Electron capture from hydrogen (n = 4) into C⁵⁺ (n = 17)

An electron in ℝ³ has H = −½Δ − 6/r_A − 1/r_B in atomic units, with A and B fixed R apart. In ξ = (r_A+r_B)/R and η = (r_B−r_A)/R, the level 17uδ of CH⁶⁺ has axial angular momentum m = 2, one node in ξ and 13 nodes in η, and 18vδ has one more in η (the names are those of the united atom). How close do their energies E come for 120 ≤ R ≤ 170?

Bounds are rounded outwards (lower ones down, upper ones up). Percentages and the tables' bounds on the gap come from the printed numbers.

A's n = 17 parabolic state with n₁ = 1, n₂ = 13 has E ≈ −0.06228 − 1/R − 51/R² − 2312/R³, and B's n = 4 state with n₂ = 0 has E ≈ −1/32 − 6/R + 36/R² + 432/R³. To order 1/R these uncertified curves meet at 5/(287/9248) = 161, and with all their terms at 136. Their combinations have 13 + 0 = 13 or 14 nodes in η.

With E = −2p²/R², 2r_Ar_B(H−E) is the sum of X = −∂(ξ²−1)∂ + 4/(ξ²−1) + p²(ξ²−1) − 7Rξ on ξ > 1 and Y = −∂(1−η²)∂ + 4/(1−η²) + p²(1−η²) − 5Rη on |η| < 1. Both levels use X's second eigenvalue α, with Y's 14th or 15th β. Those never coincide, so 17uδ and 18vδ can't cross. As α + β grows with p and vanishes at a level, the level is above a trial energy exactly when α + β > 0 there. On Laguerre and Legendre series, X and Y are diagonal plus a sum of squares. Dropping the squares beyond a cut gives exact floors under α and β, and zeroing the coefficients beyond it gives ceilings.
At R = 134.89 and p = 25.94, 17uδ has α ≤ −777.50 and β ≤ 777.45, so α + β ≤ −0.05, and 18vδ has α ≥ −777.51 and β ≥ 777.55, so α + β ≥ 0.04. In Y, 672.9(1−η²) − 674.5η crests at η = −0.50 with the value 841.9, 64.5 above 17uδ's β ≈ 777.4, so the electron has to tunnel from B to A.

At 134.89, cuts at N Laguerre and L Legendre terms give:
N | L | 17uδ | 18vδ | apart by at least | time
4 | 32 | [−0.102, −0.073] | [−0.094, −0.070] | overlap | 20 ms
4 | 35 | [−0.0838, −0.0738] | [−0.0783, −0.0726] | overlap | 20 ms
5 | 38 | [−0.07474, −0.07395] | [−0.07410, −0.07378] | overlap | 20 ms
5 | 41 | [−0.07410, −0.07396] | [−0.07406, −0.07394] | overlap | 30 ms
6 | 45 | [−0.0739747, −0.0739721] | [−0.0739575, −0.0739549] | 0.0000146 | 30 ms
7 | 45 | [−0.0739725, −0.0739723] | [−0.0739553, −0.0739551] | 0.000017 | 30 ms

From 120 to 170 the two trade places. The last column has each one's probability (uncertified) of being on B's side of the crest in Y's potential.
R | 17uδ | 18vδ | gap ≤ | on B
120 | [−0.0792, −0.0791] | [−0.0766, −0.0765] | 0.0027 | >0.99, 0.02
134.7 | [−0.074025, −0.074024] | [−0.073989, −0.073988] | 3.7×10⁻⁵ | 0.94, 0.06
134.83 | [−0.073988, −0.073987] | [−0.073968, −0.073967] | 2.1×10⁻⁵ | 0.74, 0.26
134.89 | [−0.07397233, −0.07397232] | [−0.07395513, −0.07395512] | 1.73×10⁻⁵ | 0.48, 0.52
134.95 | [−0.073961, −0.073960] | [−0.073941, −0.073940] | 2.1×10⁻⁵ | 0.23, 0.77
135.1 | [−0.073937, −0.073936] | [−0.073898, −0.073897] | 4.0×10⁻⁵ | 0.05, 0.95
170 | [−0.0706, −0.0705] | [−0.0654, −0.0653] | 0.0053 | <0.01, >0.99

A table says nothing between its rows, but the product RE falls as R grows, by the virial theorem. So on a stretch [x, y] the gap is at least (y × 18vδ's floor at y − x × 17uδ's ceiling at x)/y. For instance,
on [159, 170], (159×0.0713 − 170×0.0654)/170 ≥ 0.00128;
on [150.9, 159], (150.9×0.0721 − 159×0.0677)/159 ≥ 0.000726;
on [145.6, 150.9], (145.6×0.0726 − 150.9×0.0696)/150.9 ≥ 0.000450;
on [134.9, 134.918], (134.9×0.0739701 − 134.918×0.0739486)/134.918 ≥ 1.16×10⁻⁵;
on [134.883, 134.9], (134.883×0.0739739 − 134.9×0.0739529)/134.9 ≥ 1.16×10⁻⁵;
on [134.865, 134.883], (134.865×0.0739781 − 134.883×0.0739567)/134.883 ≥ 1.15×10⁻⁵;
on [123.4, 127.4], (123.4×0.0778 − 127.4×0.0752)/127.4 ≥ 0.000157;
on [120, 123.4], (120×0.0791 − 123.4×0.0759)/123.4 ≥ 0.00102.
38 stretches prove a gap of at least 1.00×10⁻⁵, 65 stretches (2.6 s) prove 1.60×10⁻⁵, and 107 stretches (4.3 s) prove 1.69×10⁻⁵. So the least gap is in [1.69×10⁻⁵, 1.73×10⁻⁵], which fixes it to 2.4%; its top end is 0.055% of hydrogen's n = 4 binding energy.

The slopes of the two series differ by 5/R² − 174/R³ − 8232/R⁴ = 0.000179 at R = 135. With that, Landau–Zener theory (no bound) gives even odds of capture in one passage at the radial speed π(1.73×10⁻⁵)²/(2 ln 2 × 0.000179) = 3.8×10⁻⁶.